Using the spin of an open shell in a 2-RDM bound: 3 electrons in 6 orbitals of BeN at 1.60 Å

BeN, with its nuclei 1.60 Å apart along z. We keep 3 electrons in 6 localized ROHF/cc-pVDZ orbitals of the doublet, and freeze the other 8. Filled in the mean field: 1 = σ(Be–N). Half filled: 2 = πy(Be–N). Empty: 3 = πy*(Be–N), 4 = πx*(Be–N), 5 = sp(Be), 6 = σ*(Be–N).

H = Σ h_pq E_pq + ½ Σ (pq|rs)(E_pq E_rs − δ_qr E_ps), where E_pq = a_p†a_q + b_p†b_q, and a and b annihilate up and down electrons. Our bounds are for this finite model, defined by these rounded integrals, with h_pq = h_qp, (pq|rs) = (qp|rs) = (rs|pq) and all others zero. All energies are in millihartree.
h11 = −1681, h22 = −1367, h33 = −833, h44 = −933, h55 = −770, h66 = −957, h15 = 102, h16 = 253, h23 = 121, h56 = −128
(11|11) = 596, (11|22) = 504, (11|33) = 364, (11|44) = 388, (11|55) = 315, (11|66) = 499, (22|22) = 590, (22|33) = 333, (22|44) = 357, (22|55) = 257, (22|66) = 459, (33|33) = 357, (33|44) = 325, (33|55) = 326, (33|66) = 338, (44|44) = 364, (44|55) = 317, (44|66) = 362, (55|55) = 407, (55|66) = 287, (66|66) = 453
(12|12) = 53, (13|13) = 26, (14|14) = 24, (15|15) = 26, (16|16) = 128, (23|23) = 67, (24|24) = 10, (25|25) = 6, (26|26) = 26, (34|34) = 15, (35|35) = 24, (36|36) = 42, (45|45) = 22, (46|46) = 41, (56|56) = 10
(11|15) = −59, (11|16) = −120, (11|23) = −57, (11|56) = −28, (22|15) = −43, (22|16) = −140, (22|23) = −122, (22|56) = −23, (33|15) = −9, (33|16) = 3, (33|23) = 5, (33|56) = 1, (44|15) = −12, (44|16) = −25, (44|23) = −22, (44|56) = −2, (55|15) = 18, (55|16) = 22, (55|23) = 21, (55|56) = 14, (66|15) = −36, (66|16) = −107, (66|23) = −58, (66|56) = −19
(12|13) = 7, (12|25) = −1, (12|26) = −14, (12|35) = −2, (12|36) = 34, (13|25) = −3, (13|26) = 18, (13|35) = 12, (13|36) = 24, (14|45) = 12, (14|46) = 15, (15|16) = 10, (15|23) = 7, (15|56) = 12, (16|23) = 72, (16|56) = 10, (23|56) = 6, (25|26) = −4, (25|35) = 3, (25|36) = −1, (26|35) = 6, (26|36) = 5, (35|36) = 12, (45|46) = 10

How cheaply can we narrow the window on the energy E of the lowest doublet, and how much comes from its spin alone? The variational 2-RDM (two-electron reduced density matrix) lower bound, or bootstrap, is a semidefinite program. Its unknowns are the one- and two-body moments (expectation values), and it minimizes ⟨H⟩ under conditions that the true state meets. The moments that it finds, the minimizer, need not be those of any state. They can be taken real, and averaged over spin rotations and the changes of orbitals' signs that leave H unchanged. For an open shell, averaging over rotations makes the program smaller but the bound weaker. We start with the sum rules ⟨N⟩ = 3, ⟨E_pq N⟩ = 3⟨E_pq⟩ and ⟨S²⟩ = ¾, and with ⟨O†O⟩ ≥ 0 for every O that removes two electrons (the P condition), adds two (Q) or moves one (G). Our plan from the start is to take the state with Sz = S in place of the average over rotations. In the first step we compare that with some cheap conditions, and then we set a target for the gap. At each later step we try further conditions, going on to larger ones, up to a limit, if none gains much. We shortlist them by their results, and from that list keep the cheapest that meets the target, or else the cheapest that gains at least three quarters as much as the best.

For orbital 1, say, α1 = a1†a1, β1 = b1†b1, α1′ = 1 − α1, n1 = E11, m1 = 2 − n1, q1 = n1 − 1, S1 is its spin, and s1 projects on single occupation. A configuration lists the number of electrons in each orbital. The upper bound comes from a trial state, here the lowest doublet eigenvector, at −3204.043. Its main configurations, with their weights rounded down, are 210000 96.8%, 010002 1.0%, 101001 0.97%, 201000 0.21%, 110010 0.20%, 010011 0.19%. Numbers are computed in floating point unless they are called proved. Proved bounds are rounded outwards. Unproved energies and gains can be off by 1 in their last digit, as we round them so that they add up. Working uses the printed numbers, an expectation value given without working uses the unrounded moments, and a 0 may be a small number rounded.

Step 1. P, Q and G give −3206.400, which leaves a gap of 2.357. We show a few of the moments, rounded, in units of 10⁻⁴. We mostly pick ones that differ a lot from the trial state's, or that a test below depends on.
moment | meaning | trial state | minimizer
m1q2 | holes in σ(Be–N) times excess electrons in πy(Be–N) | −116 | −125
S2·S5 | spin correlation of πy(Be–N) and sp(Be) | −14 | −3
S2·S6 | spin correlation of πy(Be–N) and σ*(Be–N) | −10 | 26
S3·S6 | spin correlation of πy*(Be–N) and σ*(Be–N) | −32 | −59
E21² | a pair from σ(Be–N) to πy(Be–N) | 1 | −148
E61² | a pair from σ(Be–N) to σ*(Be–N) | −2009 | −2125
E31E62 | electrons from σ(Be–N) to πy*(Be–N) and from πy(Be–N) to σ*(Be–N) | 247 | 32
Against the trial state, the minimizer changes the terms of H that move no electrons by +4.31. Among the others, it saves most on moving two electrons from σ(Be–N) and πy(Be–N) to πy*(Be–N) and σ*(Be–N) (−1.91), then a pair from σ(Be–N) to σ*(Be–N) (−1.48), then an electron from σ(Be–N) to σ*(Be–N) (−1.16).

In this step we search separately for inequalities that involve the total spin, and reserve up to two numbered tests for them, even if other kinds of test promise more. To find the other numbered tests, we scan thousands of simple inequalities and equations at the minimizer, and pick a few that it breaks, favouring short ones with a large estimated gain.

(1) Let T = S2 + S4, the spin of πy(Be–N) and πx*(Be–N), and R = S − T. They must couple to spin ½, so T·S = ½(S² + T² − R²) is 0 if T² = 0, and otherwise has these ranges: T² = ¾, −¼ to ¾; T² = 2, −½ to 1. So T² − T·S ≥ 0.
⟨T·R⟩ = ⟨S1·S2 + S2·S3 + S2·S5 + S2·S6 + S1·S4 + S3·S4 + S4·S5 + S4·S6⟩ = −2 + (−6) + (−3) + 26 + 0 + 0 + 0 + 0 = 15
With T·S = T² + T·R, ⟨T² − T·S⟩ = ⟨−T·R⟩ = −15, which is impossible. The trial state gives 23.4.

(2) An orbital that is empty or doubly occupied acts as a spin ½ (Anderson's pseudospin), which adding a pair flips. W = ¼[(n1 − 1)(n2 − 1) − (E12² + E21²)] is a product of the pseudospins of σ(Be–N) and πy(Be–N). It is ¼ or −¾ if neither is singly occupied, and otherwise 0. So W ≤ ¼(1 − s2).
⟨¼(1 − s2) − W⟩ = ⟨¼ − ¼ q2 − ¼ s2 + ¼ m1q2 + ½ E21²⟩ = 2500 − ¼(−161) − ¼(9838) + ¼(−125) + ½(−148) = −24.5, which is impossible. The trial state gives 39.

(3) While πy(Be–N) holds one electron, the other orbitals have spin 0 or 1, to make ½ in all. Then S2·S = ½(S² + S2² − (S − S2)²) is ¾ or −¼. So S2·S ≤ ¾ s2.
⟨S2·S⟩ = ⟨¾ s2 + S1·S2 + S2·S3 + S2·S4 + S2·S5 + S2·S6⟩ = ¾(9838) + (−2) + (−6) + 1 + (−3) + 26 = 7394.5
⟨¾ s2 − S2·S⟩ = ¾(9838) − 7394.5 = −16, which is impossible. The trial state gives 23.4.

Erdahl's T1 condition is ⟨O†O + OO†⟩ ≥ 0 for any sum O of products of three annihilators. The three-body terms cancel. T2 is like T1, but for products of a creator followed by two annihilators. Braces limit O to some orbitals. Three sets in braces give the orbitals for each of O's three factors. Doublet or quartet limits O to that spin. We can ask that a few orbitals have a positive reduced density matrix, with only the electron numbers and spins that the other orbitals can complete. Its higher moments are new unknowns, shared with any other condition on those orbitals.
A condition's cost is its number of Lagrange multipliers: one for an equation or inequality, and r(r + 1)/2 for each spin block with r rows, which makes 2034 for P, Q and G. Its least eigenvalue is that of its matrix at the current minimizer, in the moments' units, with a row for each distinct product of operators. Its gain is the rise in the bound when we add it and solve again. A density matrix has a row for each allowed state. Higher moments are chosen to make the least eigenvalue as large as possible, even where kept conditions share them.
Instead of averaging over rotations, we can take the member |ψ⟩ of the multiplet with Sz = S. Its up and down moments are then separate unknowns, the sum rules say that N↑ − 2, N↓ − 1 and S₊ = Σ a_p†b_p annihilate it, and each block has one change in Sz instead of one spin.
To search for good orbitals for a type of condition, we estimate the gains of many choices, solve with up to three of the most promising, and list the best. Other candidates may just take the orbitals of a numbered test. In all we solve with 14 conditions, and list 9.
condition | cost | least eigenvalue | gain
(3) for every choice of orbitals | 6 | – | 0.059
density matrix of {1,2} | 14 | −16 | 0.441
(1) for every choice of orbitals | 15 | – | 0.051
(2) for every choice of orbitals | 30 | – | 0.121
T2 on {1,2,6} | 423 | −65 | 0.761
doublet T1 on {1,2,3,5,6} | 820 | −54 | 1.154
T1 on {1,2,3,5,6} | 875 | −54 | 1.154
T2 on {1,2,3,6}†{1,2}{1,2,3,6} | 1386 | −90 | 1.088
P, Q and G for Sz = S | 5772 | – | 2.131
Taking Sz = S gains most in this table, but we put a low cap on the others' cost. Adding all of T1 instead would gain 1.350 at a cost of 2695. As planned, we take Sz = S from now on, and the gap falls to 0.226. We set a target of 0.05.

Step 2. The unit is now 10⁻⁵.
moment | meaning | trial state | minimizer
s2 | πy(Be–N) singly occupied | 98659 | 98578
α2 − β2 | spin density of πy(Be–N) | 98348 | 98268
α3 − β3 | spin density of πy*(Be–N) | 1197 | 1247
S2·S3 | spin correlation of πy(Be–N) and πy*(Be–N) | 0 | −6
E61E32 | electrons from σ(Be–N) to σ*(Be–N) and from πy(Be–N) to πy*(Be–N) | −12927 | −13334

The negative eigenvalues of the whole T1 matrix, over spin orbitals, add up to −128 in those units, with most weight on products of the orbitals 126 (26%), 136 (22%), 116 (16%) and 113 (10%). Those of T2 add up to −1701, led by 6†16 (6%), 3†16 (6%), 6†36 (5%) and 6†26 (5%).

(4) In a doublet, the spins of σ(Be–N) and σ*(Be–N) are correlated equally along every axis, since 3 S1z S6z − S1·S6 has spin 2, which can't couple ½ to ½.
⟨3 S1z S6z − S1·S6⟩ = ⟨−½ α1′α6 + ½ β1′α6 + ½ α1′β6 + a1†b6†b1a6 − ½ β1′β6⟩ = −½(1512) + ½(1374) + ½(1173) + 403 − ½(1866) = −12.5, which is impossible.

(5) This tests the amplitude for moving two electrons from σ(Be–N) and πy*(Be–N) to πy(Be–N) and sp(Be) with the T2 operators u = b3†a2a3, v = b6†a2a6 and w = b5†a1a3, writing (u,v) for ⟨u†v + vu†⟩.
(u,u) = ⟨α2α3β3′ + α2′α3′β3⟩ = ⟨β3 + α2α3 − α2β3 − α3β3⟩ = 120 + 27 − 49 − 46 = 52
(v,v) = ⟨α2α6β6′ + α2′α6′β6⟩ = ⟨β6 + α2α6 − α2β6 − α6β6⟩ = 1866 + 1170 − 1187 − 1088 = 761
(w,w) = ⟨α1α3β5′ + α1′α3′β5⟩ = ⟨α3 − α1′α3 + α1′β5 − α3β5⟩ = 1367 − 426 + 211 − 78 = 1074
(u,v) = ⟨−a3†b6†b3a6⟩ = −212
(u,w) = ⟨−a2†b5†b3a1⟩ = 100
(v,w) = 0
For O = 11u + 3v − w, (O,O) = 121(52) + 9(761) + 1074 + 66(−212) − 22(100) − 6(0) = −1977, which is impossible. The trial state gives 426. Mixing in 1977/2403 ≈ 82% of the trial state would repair it, so alone it can close at most that much of the gap.

Spin-resolved P, Q and G count only the part of O|ψ⟩ whose spin equals its Sz = M ≥ 0. With O′ = [S₊, O] and O″ = [S₊, O′], its squared norm is ⟨O†O⟩ − ⟨O′†O′⟩/(2M + 2) + ⟨O″†O″⟩/(2(2M + 2)(2M + 3)). The quadrupole sum rules say that all two-body operators of spin 2 have zero expectation in a doublet.
We solve with 12 conditions, and list 10.
condition | cost | least eigenvalue | gain
(5) alone | 1 | – | 0.009
(5) with any coefficients | 6 | −15 | 0.009
T2 on {2,4} | 116 | −2.8 | 0.000
quadrupole sum rules | 120 | – | 0.036
density matrices of {1,2,3}, {2,3,5} and {2,3,6} | 300 | – | 0.020
T2 on {2,3}†{1,2}{3,6} | 672 | −17 | 0.013
spin-resolved P | 786 | 0 | 0.000
spin-resolved Q | 786 | 9.2 | 0.000
T1 on {1,5,6}{1,5,6}{2,3,5,6} | 1178 | −52 | 0.118
spin-resolved G | 3294 | −20 | 0.027
We keep T1 on {1,5,6}{1,5,6}{2,3,5,6}, and the gap falls to 0.108.

Step 3.
moment | meaning | trial state | minimizer
q2n4 | excess electrons in πy(Be–N) times electrons in πx*(Be–N) | 0 | −46
α2 − β2 | spin density of πy(Be–N) | 98348 | 98266
α5 − β5 | spin density of sp(Be) | −98 | −72
S2·S4 | spin correlation of πy(Be–N) and πx*(Be–N) | 0 | −12
E61E32 | electrons from σ(Be–N) to σ*(Be–N) and from πy(Be–N) to πy*(Be–N) | −12927 | −13058

The negative eigenvalues of T2 add up to −1733, led by 2†16 (6%), 1†16 (5%), 6†24 (4%) and 6†16 (4%).

(6) X = α2 + α4 − β4 takes integer values, so X(X − 1) ≥ 0.
⟨½X(X − 1)⟩ = ⟨β4 + α2α4 − α2β4 − α4β4⟩ = 38 + 0 − 33 − 38 = −33, which is impossible. The trial state gives 0.

(7) In a doublet, the spins of σ(Be–N) and πy(Be–N) are correlated equally along every axis, since S1·S2 − 3 S1z S2z has spin 2, which can't couple ½ to ½.
⟨S1·S2 − 3 S1z S2z⟩ = ⟨½ α1′α2 − ½ β1′α2 − ½ α1′β2 − a1†b2†b1a2 + ½ β1′β2⟩ = ½(1383) − ½(1586) − ½(3) − (−2) + ½(166) = −18, which is impossible.

We solve with 11 conditions, and list 9.
condition | cost | least eigenvalue | gain
(6) alone | 1 | – | 0.015
density matrix of {2,4} | 21 | – | 0.016
T2 on {2,4} | 116 | −32 | 0.015
quadrupole sum rules | 120 | – | 0.062
density matrices of {1,2,4}, {2,3,4}, {2,4,5} and {2,4,6} | 400 | – | 0.047
spin-resolved Q | 786 | 16 | 0.000
spin-resolved P | 786 | 0 | 0.000
T2 on {3,4,6}†{2}{3,4,6} | 846 | −32 | 0.023
spin-resolved G | 3294 | −13 | 0.030
The last addition has raised the gain of T2 on {2,4} from 0.000 to 0.015. We keep the quadrupole sum rules, and the gap falls to 0.046.

T2′ extends T2 by letting each of its two squares add its own single annihilators, on any of the same orbitals, to O.
That meets the target. All three spin-resolved conditions and the quadrupole sum rules, in place of our additions, would leave 0.172. Leaving out each addition in turn would lose 0.144 and 0.062. For comparison, P, Q and G for Sz = S would leave 0.052 with all of T1 at a cost of 8610, or 0.000 with all of T2′ at a cost of 109632.

For the conditions that we kept, the Lagrange multipliers write H as a constant plus terms with nonnegative expectation values (a sum-of-squares certificate, too long to print). Rounding them and the trial state, checking in exact arithmetic and rounding the result outwards proves −3204.089 ≤ E ≤ −3204.042.
Evaluating the certificate in the trial state shows where the remaining gap is, rounded so as to add up: 0.002 in P, 0.024 in G and 0.020 in T1 on {1,5,6}{1,5,6}{2,3,5,6}. The other conditions have under 0.001 each.